Ground-state conditions that use the Hamiltonian: 8 electrons in 6 orbitals of hydrogen peroxide with its H3–O1–O2–H4 dihedral at 60°

Hydrogen peroxide (H₂O₂, SMILES OO, with its heavy atoms numbered from the left), turned about its O1–O2 bond so that the dihedral H3–O1–O2–H4 is 60° (from 180°). Bond lengths in Å: O1–O2 1.42; O1–H3 0.97. We keep 8 electrons in 6 atom-centred combinations of RHF/6-31G orbitals, and freeze the other 10. They are 1 = sp(O1→H3), 2 = s(H3), 3 = sp(O1→O2), 4 = sp(O2→O1), 5 = p(O1), 6 = p(O2).

H = Σ h_pq E_pq + ½ Σ (pq|rs)(E_pq E_rs − δ_qr E_ps), where E_pq = a_p†a_q + b_p†b_q, and a and b annihilate up and down electrons. Our bounds are for this finite model, defined by these rounded integrals, with h_pq = h_qp, (pq|rs) = (qp|rs) = (rs|pq) and all others zero. Repulsion integrals under 3 were replaced by their mean field. All energies are in millihartree.
h11 = −4948, h22 = −3090, h33 = −4754, h44 = −4167, h55 = −4374, h66 = −3739, h12 = −444, h13 = −255, h14 = −108, h15 = −3, h16 = −23, h23 = −107, h24 = −27, h25 = 1, h26 = −12, h34 = −342, h35 = −4, h36 = −9, h45 = −1, h46 = −21, h56 = −31
(11|11) = 1063, (11|22) = 545, (11|33) = 829, (11|44) = 393, (11|55) = 790, (11|66) = 335, (22|22) = 793, (22|33) = 426, (22|44) = 283, (22|55) = 425, (22|66) = 263, (33|33) = 932, (33|44) = 477, (33|55) = 759, (33|66) = 387, (44|44) = 928, (44|55) = 386, (44|66) = 757, (55|55) = 793, (55|66) = 331, (66|66) = 794
(12|12) = 18, (13|13) = 83, (15|15) = 80, (23|23) = 7, (25|25) = 7, (34|34) = 11, (35|35) = 54, (46|46) = 55
(11|13) = 18, (11|14) = 12, (11|16) = −15, (11|23) = 12, (11|34) = −11, (11|36) = 5, (11|46) = 6, (11|56) = −3, (22|12) = 45, (22|13) = 7, (22|14) = 8, (22|16) = −5, (22|23) = −12, (22|24) = −5, (22|26) = −4, (22|36) = 7, (22|46) = 11, (33|12) = −20, (33|13) = 32, (33|14) = 9, (33|16) = −4, (33|23) = 24, (33|34) = 3, (33|35) = 3, (44|13) = 37, (44|14) = −6, (44|16) = 4, (44|23) = 20, (44|24) = −15, (44|34) = 3, (44|46) = −3, (55|12) = −13, (55|13) = 4, (55|14) = 9, (55|15) = 3, (55|16) = −7, (55|23) = 17, (55|34) = −5, (55|35) = 3, (55|56) = −3, (66|13) = 26, (66|14) = −8, (66|23) = 16, (66|24) = −10, (66|34) = −5, (66|56) = −3
(12|13) = 4, (12|23) = −3, (12|46) = 3, (13|14) = −3, (13|34) = 9, (13|46) = 7, (14|46) = 3, (15|25) = 5, (15|35) = 21, (15|45) = 3, (15|46) = 3, (25|35) = 4, (35|46) = 5

We want to raise a lower bound on the energy E of the lowest singlet by using that it is an eigenstate, and not just any state. The variational 2-RDM (two-electron reduced density matrix) lower bound, or bootstrap, is a semidefinite program. Its unknowns are the one- and two-body moments (expectation values), and it minimizes ⟨H⟩ under conditions that the true state meets. The moments that it finds, the minimizer, need not be those of any state. They can be taken real, and averaged over spin rotations. They obey the sum rules ⟨N⟩ = 8, ⟨E_pq N⟩ = 8⟨E_pq⟩ and ⟨S²⟩ = 0, with ⟨b_p†a_q S₊⟩ = 0 since S₊ = Σ a_p†b_p annihilates a singlet. The usual conditions are ⟨O†O⟩ ≥ 0 for every O that removes two electrons (the P condition), adds two (Q) or moves one (G), and each splits into a singlet and a triplet block by the spin of O. We first tried the removal, attachment and spin-flip conditions below on top of P, Q and G, with thresholds just under the exact ones, but together they closed under 1% of the gap. So, to give them more to do, we start with P and G alone. At each step we try further conditions, going on to larger ones, up to a limit, if none gains much. We shortlist them by their results, and from that list keep the cheapest that gains at least three quarters as much as the best.

For orbital 1, say, α1 = a1†a1, β1 = b1†b1, α1′ = 1 − α1, n1 = E11, m1 = 2 − n1, q1 = n1 − 1, S1 is its spin, and z1 and s1 project on zero and single occupation. A configuration lists the number of electrons in each orbital. The upper bound comes from a trial state, here the lowest singlet eigenvector, at −20755.710. Its main configurations, with their weights rounded down, are 111122 33.0%, 201122 25.9%, 112022 9.8%, 200222 8.3%, 110222 8.2%, 202022 6.1%. Numbers are computed in floating point unless they are called proved. Proved bounds are rounded outwards. Unproved energies and gains can be off by 1 in their last digit, as we round them so that they add up. Working uses the printed numbers, an expectation value given without working uses the unrounded moments, and a 0 may be a small number rounded.

Erdahl's T1 condition is ⟨O†O + OO†⟩ ≥ 0 for any sum O of products of three annihilators. The three-body terms cancel.
If O takes the state into sectors whose energies are all at least E + Δ, then ⟨O†[H, O]⟩ ≥ Δ⟨O†O⟩. With O a combination of single annihilators (removal) or creators (attachment), this is a matrix condition on the two-body moments, as in the extended Koopmans theorem. For spin flips, O is a combination of the a_p†b_q, and we add the same inequality for O†, which cancels the three-body terms.

We need proved thresholds Δ. The trial state proves E ≤ −20755.709, and P, Q, G and all of T1 prove these bounds on the neighbouring sectors, all rounded outwards.
Removing an electron gives a doublet, at least −20311.615. So removal energies are at least −20311.615 − (−20755.709) ≥ 444.
Adding an electron gives a doublet, at least −20443.174. So attachment energies are at least −20443.174 − (−20755.709) ≥ 312.
Flipping a spin gives a triplet, at least −20535.083. So spin-flip energies are at least −20535.083 − (−20755.709) ≥ 220.

Step 1. P and G give −20775.420, which leaves a gap of 19.710. We show a few of the moments, rounded, in units of 10⁻³. We mostly pick ones that differ a lot from the trial state's, or that a test below depends on.
moment | meaning | trial state | minimizer
m5 | holes in p(O1) | 2 | 51
m6 | holes in p(O2) | 4 | 53
q3 | excess electrons in sp(O1→O2) | 1 | 40
q4 | excess electrons in sp(O2→O1) | −3 | 42
z6 | p(O2) empty | 1 | −16
S5·S6 | spin correlation of p(O1) and p(O2) | 0 | −64
E46² | a pair from p(O2) to sp(O2→O1) | −21 | −121
Against the trial state, the minimizer changes the terms of H that move no electrons by −30.53. Among the others, it saves most on moving a pair from p(O2) to sp(O2→O1) (−5.48), then a pair from p(O1) to sp(O1→O2) (−4.92), then a pair from sp(O1→H3) to sp(O1→O2) (−4.05).

The largest Δ at which each condition holds in the trial state is 512 for removal, 335 for attachment and 244 for spin flips, and in the minimizer 520, 350 and 12. That leaves out the eigenvectors of the right-hand side's matrix with eigenvalues under 0.0001.

At each step we search separately for broken removal, attachment and spin-flip inequalities, and reserve up to two numbered tests for them in this step, and up to one in each later step, even if other kinds of test promise more. To find the other numbered tests, we scan thousands of simple inequalities at the minimizer, and pick a few that it breaks, favouring short ones with a large estimated gain. For contrast, we sometimes add one that it meets.

(1) This tests the energy of flipping a spin in p(O2), with O = a6†b6. We write out the commutator's largest terms, with the moments as plain numbers, and add the others last.
⟨[O†, [H, O]]⟩ = ⟨42 E16 + 12 E26 + 15 E16n1 + (440/3) S4·S6 + 40 E65 − 7 E13E46 − 5 E35E46 + …⟩ = 42(0.0418) + 12(−0.0535) + 15(0.0351) + (440/3)(0.0031) + 40(0.0107) − 7(−0.0286) − 5(−0.0183) + 0.01 ≈ 2.82
⟨O†O + OO†⟩ = ⟨m6 − 2 z6⟩ = 0.0857
With Δ = 220, ⟨[O†, [H, O]]⟩ − Δ⟨O†O + OO†⟩ = 2.82 − 220(0.0857) ≈ −16.03, which is impossible. The trial state gives 1.18.

(2) An odd number of electrons in sp(O1→H3), s(H3), sp(O1→O2) and sp(O2→O1) leaves a net spin. With Y = q1 + q2 + q3 + q4 − 1 and T = S1 + S2 + S3 + S4, Y + 2Tz is odd, so its square is at least 1, and averaging over rotations gives 3Y² + 4T² ≥ 3.
⟨Y²⟩ = ⟨5 − 2 q1 − 2 q2 − 2 q3 − 2 q4 − s1 − s2 − s3 − s4 + 2 q1q2 + 2 q1q3 + 2 q1q4 + 2 q2q3 + 2 q2q4 + 2 q3q4⟩ = 5000 − 2(339) − 2(−318) − 2(40) − 2(42) − 531 − 539 − 664 − 665 + 2(−458) + 2(−23) + 2(41) + 2(18) + 2(−41) + 2(−305) = 859
⟨T²⟩ = ⟨¾ s1 + ¾ s2 + ¾ s3 + ¾ s4 + 2 S1·S2 + 2 S1·S3 + 2 S1·S4 + 2 S2·S3 + 2 S2·S4 + 2 S3·S4⟩ = ¾(531) + ¾(539) + ¾(664) + ¾(665) + 2(−397) + 2(11) + 2(−12) + 2(−14) + 2(9) + 2(−495) = 3.25
⟨3Y² + 4T² − 3⟩ = 3(859) + 4(3.25) − 3000 = −410, which is impossible. The trial state gives 0.1.

T2 is like T1, but for products of a creator followed by two annihilators. Three sets in braces give the orbitals for each of O's three factors. Doublet or quartet limits O to that spin.
A condition's cost is its number of Lagrange multipliers: one for an equation or inequality, and r(r + 1)/2 for each spin block with r rows, which makes 2034 for P, Q and G. Its least eigenvalue is that of its matrix at the current minimizer, in the moments' units, with a row for each distinct product of operators. Its gain is the rise in the bound when we add it and solve again.
To search for good orbitals for a type of condition, we estimate the gains of many choices, solve with up to three of the most promising, and list the best. Other candidates may just take the orbitals of a numbered test. In all we solve with 11 conditions, and list 9.
condition | cost | least eigenvalue | gain
(2) alone | 1 | – | 7.649
(1) alone | 1 | – | 7.203
removal energies ≥ 444 | 21 | – | 0.000
attachment energies ≥ 312 | 21 | – | 0.000
T2 on {5}†{4,6}{3,4,6} | 42 | −29 | 4.084
quartet T2 on {4,5,6}†{3,6}{4,6} | 45 | −29 | 5.135
triplet Q | 120 | −18 | 10.612
singlet Q | 231 | −75 | 16.532
spin-flip energies ≥ 220 | 666 | – | 10.445
We keep singlet Q, and the gap falls to 3.178.

Step 2. The unit is now 10⁻⁴.
moment | meaning | trial state | minimizer
m5 | holes in p(O1) | 18 | 53
S1·S3 | spin correlation of sp(O1→H3) and sp(O1→O2) | 102 | 178
S2·S4 | spin correlation of s(H3) and sp(O2→O1) | 87 | 160
E15² | a pair from p(O1) to sp(O1→H3) | −76 | −142
E41E32 | electrons from sp(O1→H3) to sp(O2→O1) and from s(H3) to sp(O1→O2) | 96 | 157

(3) This tests the energy of flipping a spin in p(O1), with O = a5†b5.
⟨[O†, [H, O]]⟩ = ⟨40 E65 − 56 E35E51 − 5 E35E46 + (640/3) S1·S5 + 28 E31m5 − 3 E15E46 − 3 E35n3 + …⟩ = 40(0.00188) − 56(−0.00113) − 5(−0.01241) + (640/3)(0.00021) + 28(−0.00111) − 3(−0.00879) − 3(−0.00476) + 0.002 ≈ 0.257
⟨O†O + OO†⟩ = ⟨m5 − 2 z5⟩ = 0.00136
With Δ = 220, ⟨[O†, [H, O]]⟩ − Δ⟨O†O + OO†⟩ = 0.257 − 220(0.00136) ≈ −0.042, which is impossible. The trial state gives 0.06. Mixing in 0.042/0.102 ≈ 41% of the trial state would repair it, so alone it can close at most that much of the gap.

(4) This tests the amplitude for moving an electron from sp(O1→H3) to sp(O1→O2) with the Q operators u = b3†b4†, v = b1†b2† and w = b1†b4†.
⟨u†u⟩ = ⟨β3′β4′⟩ = ⟨¼ − ¼ q3 − ¼ q4 + ¼ q3q4 + ⅓ S3·S4⟩ = 2500 − ¼(28) − ¼(0) + ¼(−3515) + ⅓(−4780) ≈ 20.9
⟨v†v⟩ = ⟨β1′β2′⟩ = ⟨¼ − ¼ q1 − ¼ q2 + ¼ q1q2 + ⅓ S1·S2⟩ = 2500 − ¼(3385) − ¼(−3291) + ¼(−4742) + ⅓(−3867) = 2
⟨w†w⟩ = ⟨β1′β4′⟩ = ⟨¼ − ¼ q1 − ¼ q4 + ¼ q1q4 + ⅓ S1·S4⟩ = 2500 − ¼(3385) − ¼(0) + ¼(345) + ⅓(−186) = 1678
⟨u†v⟩ = ⟨b3†b4†b2b1⟩ = ⟨⅙ E31E42 − ⅙ E41E32⟩ = ⅙(115) − ⅙(157) = −7
⟨u†w⟩ = ⟨−b3†b1 + b3†b1β4⟩ = ⟨−⅓ E31 + ⅙ E31q4 − ⅙ E41E34⟩ = −⅓(313) + ⅙(−310) − ⅙(375) = −218.5
⟨v†w⟩ = ⟨−b4†b2 + b4†b2β1⟩ = ⟨−⅓ E42 + ⅙ E42q1 − ⅙ E12E41⟩ = −⅓(−486) + ⅙(−480) − ⅙(820) ≈ −55
For O = 7u + 5v + w, ⟨O†O⟩ = 49(20.9) + 25(2) + 1678 + 70(−7) + 14(−218.5) + 10(−55) ≈ −1347, which is impossible. The trial state gives 87.

The stability condition is ⟨[O†, [H, O]]⟩ ≥ 0 for every combination O of the E_pq, which keeps N and S and so can't lower the energy.
We solve with 12 conditions, and list 9.
condition | cost | least eigenvalue | gain
(4) alone | 1 | – | 0.710
(3) alone | 1 | – | 0.003
attachment energies ≥ 312 | 21 | – | 0.000
removal energies ≥ 444 | 21 | – | 0.000
quartet T2 on {3,4}†{1,3,4}{2,3,4} | 78 | −15 | 0.759
triplet Q | 120 | −20 | 1.156
T2 on {1,3}†{1,3}{2,4} | 172 | −12 | 0.463
spin-flip energies ≥ 220 | 666 | – | 0.023
stability condition | 666 | – | 0.000
The last addition has cut the gain of spin-flip energies ≥ 220 from 10.445 to 0.023. We keep triplet Q, and the gap falls to 2.022.

Step 3.
moment | meaning | trial state | minimizer
S1·S3 | spin correlation of sp(O1→H3) and sp(O1→O2) | 102 | 171
S1·S4 | spin correlation of sp(O1→H3) and sp(O2→O1) | −117 | −180
S2·S4 | spin correlation of s(H3) and sp(O2→O1) | 87 | 152
E15² | a pair from p(O1) to sp(O1→H3) | −76 | −115
E46² | a pair from p(O2) to sp(O2→O1) | −211 | −261

Braces limit O to some orbitals. We can ask that a few orbitals have a positive reduced density matrix, with only the electron numbers and spins that the other orbitals can complete. Its higher moments are new unknowns, shared with any other condition on those orbitals. A density matrix has a row for each allowed state. Higher moments are chosen to make the least eigenvalue as large as possible, even where kept conditions share them.
We solve with 16 conditions, and list 9.
condition | cost | least eigenvalue | gain
attachment energies ≥ 312 | 21 | – | 0.000
removal energies ≥ 444 | 21 | – | 0.000
quartet T2 on {1,3}†{1,3,4}{2,3,4} | 78 | −12 | 0.376
T2 on {1,2,3}†{1}{2,3,4} | 216 | −3.9 | 0.157
T1 on {1,2,3,4} | 220 | −14 | 0.350
density matrices of {1,2,3}, {1,2,4} and {1,3,4} | 273 | −1.8 | 1.349
quartet T2 on {1,3,4,6}†{1,3,4}{2,3,4} | 300 | −14 | 0.830
T2 on {1,2,3,4}†{1,4}{2,3} | 664 | −12 | 0.809
spin-flip energies ≥ 220 | 666 | – | 0.000
We keep the density matrices of {1,2,3}, {1,2,4} and {1,3,4}, and the gap falls to 0.673.

Step 4.
moment | meaning | trial state | minimizer
m5 | holes in p(O1) | 18 | 25
m6 | holes in p(O2) | 37 | 48
z5 | p(O1) empty | 8 | 11
E15² | a pair from p(O1) to sp(O1→H3) | −76 | −103
E45E51 | electrons from p(O1) to sp(O2→O1) and from sp(O1→H3) to p(O1) | −1 | −6
Against the trial state, the minimizer changes the terms of H that move no electrons by −0.93. Among the others, it saves most on moving a pair from p(O1) to sp(O1→H3) (−0.21), then an electron from p(O2) to sp(O1→H3) (−0.21), then an electron from sp(O1→H3) to sp(O1→O2) (−0.17).

T2′ extends T2 by letting each of its two squares add its own single annihilators, on any of the same orbitals, to O.
(5) This tests the amplitude for moving an electron from sp(O1→H3) to sp(O2→O1) with the T2′ operators u = a5E51, v = a5E54, w = m5a1 and x = m5a4, writing (u,v) for ⟨u†v + vu†⟩.
(u,u) = ⟨m5 − z5 − 2 S1·S5⟩ = 25 − 11 − 2(1) = 12
(v,v) = ⟨m5 − z5 − 2 S4·S5⟩ = 25 − 11 − 2(−1) = 16
(w,w) = ⟨m5 + 2 z5⟩ = 25 + 2(11) = 47
(x,x) = ⟨m5 + 2 z5⟩ = 25 + 2(11) = 47
(u,v) = ⟨−½ E41m5 + E45E51⟩ = −½(−5) + (−6) = −3.5
(u,w) = ⟨½ m5 + z5⟩ = ½(25) + 11 = 23.5
(u,x) = 0
(v,w) = 0
(v,x) = ⟨½ m5 + z5⟩ = ½(25) + 11 = 23.5
(w,x) = 0
For O = 4u + 2v − 2w − x, (O,O) = 16(12) + 4(16) + 4(47) + 47 + 16(−3.5) − 16(23.5) − 8(0) − 8(0) − 4(23.5) + 4(0) = −35, which is impossible. The trial state gives 29.1.

We solve with 17 conditions, and list 11.
condition | cost | least eigenvalue | gain
attachment energies ≥ 312 | 21 | – | 0.000
removal energies ≥ 444 | 21 | – | 0.000
(5) for every choice of orbitals | 120 | – | 0.005
quartet T2 on {1,3,4,6}†{1,3,4}{2,3,4} | 300 | −6.1 | 0.139
quartet T2 on {1,2,3,5,6}†{1,3,4}{2,3,4} | 465 | −7.4 | 0.154
T2 on {1,2,3,4}†{1,3}{2,4} | 664 | −4.6 | 0.081
spin-flip energies ≥ 220 | 666 | – | 0.000
T1 on {1,3,4}{1,2,4,5}{2,3,4,5} | 796 | −5.2 | 0.088
quartet T2 on {1,2,3,4}†{1,3,4,6}{2,3,4,6} | 820 | −9.2 | 0.283
T1 on {1,2,3,4,5} | 875 | −5.4 | 0.093
T2 on {1,3,4}†{1,3,4}{2,4,6} | 1626 | −6.0 | 0.133
We keep quartet T2 on {1,2,3,4}†{1,3,4,6}{2,3,4,6}, and the gap falls to 0.390.

Step 5. The unit is now 10⁻⁵.
moment | meaning | trial state | minimizer
m6 | holes in p(O2) | 372 | 459
q2m6 | excess electrons in s(H3) times holes in p(O2) | 14 | 82
S2·S6 | spin correlation of s(H3) and p(O2) | −143 | −177
E16 | an electron from p(O2) to sp(O1→H3) | 3793 | 3993
E15² | a pair from p(O1) to sp(O1→H3) | −759 | −926

(6) W = 3 S4·S5 − 5 S1·S5 vanishes unless p(O1) has an unpaired electron. If only orbital 4 has one too, W ≥ −9/4, and if only 1 has, W ≥ −5/4. If both have, W is −½ in the quartet and −3 or 4 in the doublets. So W ≥ −3 s5.
⟨3 s5 + 3 S4·S5 − 5 S1·S5⟩ = 3(29) + 3(−14) − 5(5) = 20, so it holds. The trial state gives 52.

We solve with 16 conditions, and list 11.
condition | cost | least eigenvalue | gain
removal energies ≥ 444 | 21 | – | 0.000
attachment energies ≥ 312 | 21 | – | 0.000
(6) for every choice of orbitals | 120 | – | 0.000
quartet T2 on {1,2,3,5,6}†{1,3,4}{2,3,4} | 465 | −2.6 | 0.002
density matrix of {2,3,4,6} | 507 | −1.5 | 0.205
spin-flip energies ≥ 220 | 666 | – | 0.000
T2 on {2,3,5}†{3,5}{1,4,6} | 837 | −9.1 | 0.020
quartet T2 on {1,5,6}†{1,3,4,5,6}{2,3,4,5,6} | 1035 | −18 | 0.037
T2′ on {3,5,6}†{3,5}{1,4,6} | 1252 | −8.8 | 0.019
all of T1 | 2695 | −27 | 0.082
T2 on {1,3,5,6}†{3,5,6}{2,3,4,6} | 3906 | −13 | 0.032
We keep the density matrix of {2,3,4,6}, and the gap falls to 0.185.

How much does the threshold matter? The least spin-flip energy, from the sectors' lowest eigenvalues, is 241.3. We impose the spin-flip condition with several thresholds, valid or not.
Δ | bound at the start | with our other additions
170 | −20765.696 | −20755.895
220 | −20764.975 | −20755.895
249 | −20762.822 | −20755.413
294 | over 100 above the trial state | over 100 above the trial state
344 | over 100 above the trial state | over 100 above the trial state
From Δ = 249 on, a result lies above the trial state's −20755.710. So a threshold that is only guessed can give a false bound.

Our five additions cost 1951. Leaving out each addition in turn would lose 1.374, 0.058, 0.151, 0.135 and 0.205. For comparison, P, Q and G leave 2.022 alone, or 0.011 with all of T2′.

For the conditions that we kept, the Lagrange multipliers write H as a constant plus terms with nonnegative expectation values (a sum-of-squares certificate, too long to print). Rounding them and the trial state, checking in exact arithmetic and rounding the result outwards proves −20755.895 ≤ E ≤ −20755.709.
Evaluating the certificate in the trial state shows where the remaining gap is, rounded so as to add up: 0.020 in P, 0.051 in G, 0.019 in singlet Q, 0.009 in triplet Q, 0.032 in the density matrices of {1,2,3}, {1,2,4} and {1,3,4}, 0.032 in quartet T2 on {1,2,3,4}†{1,3,4,6}{2,3,4,6} and 0.022 in the density matrix of {2,3,4,6}.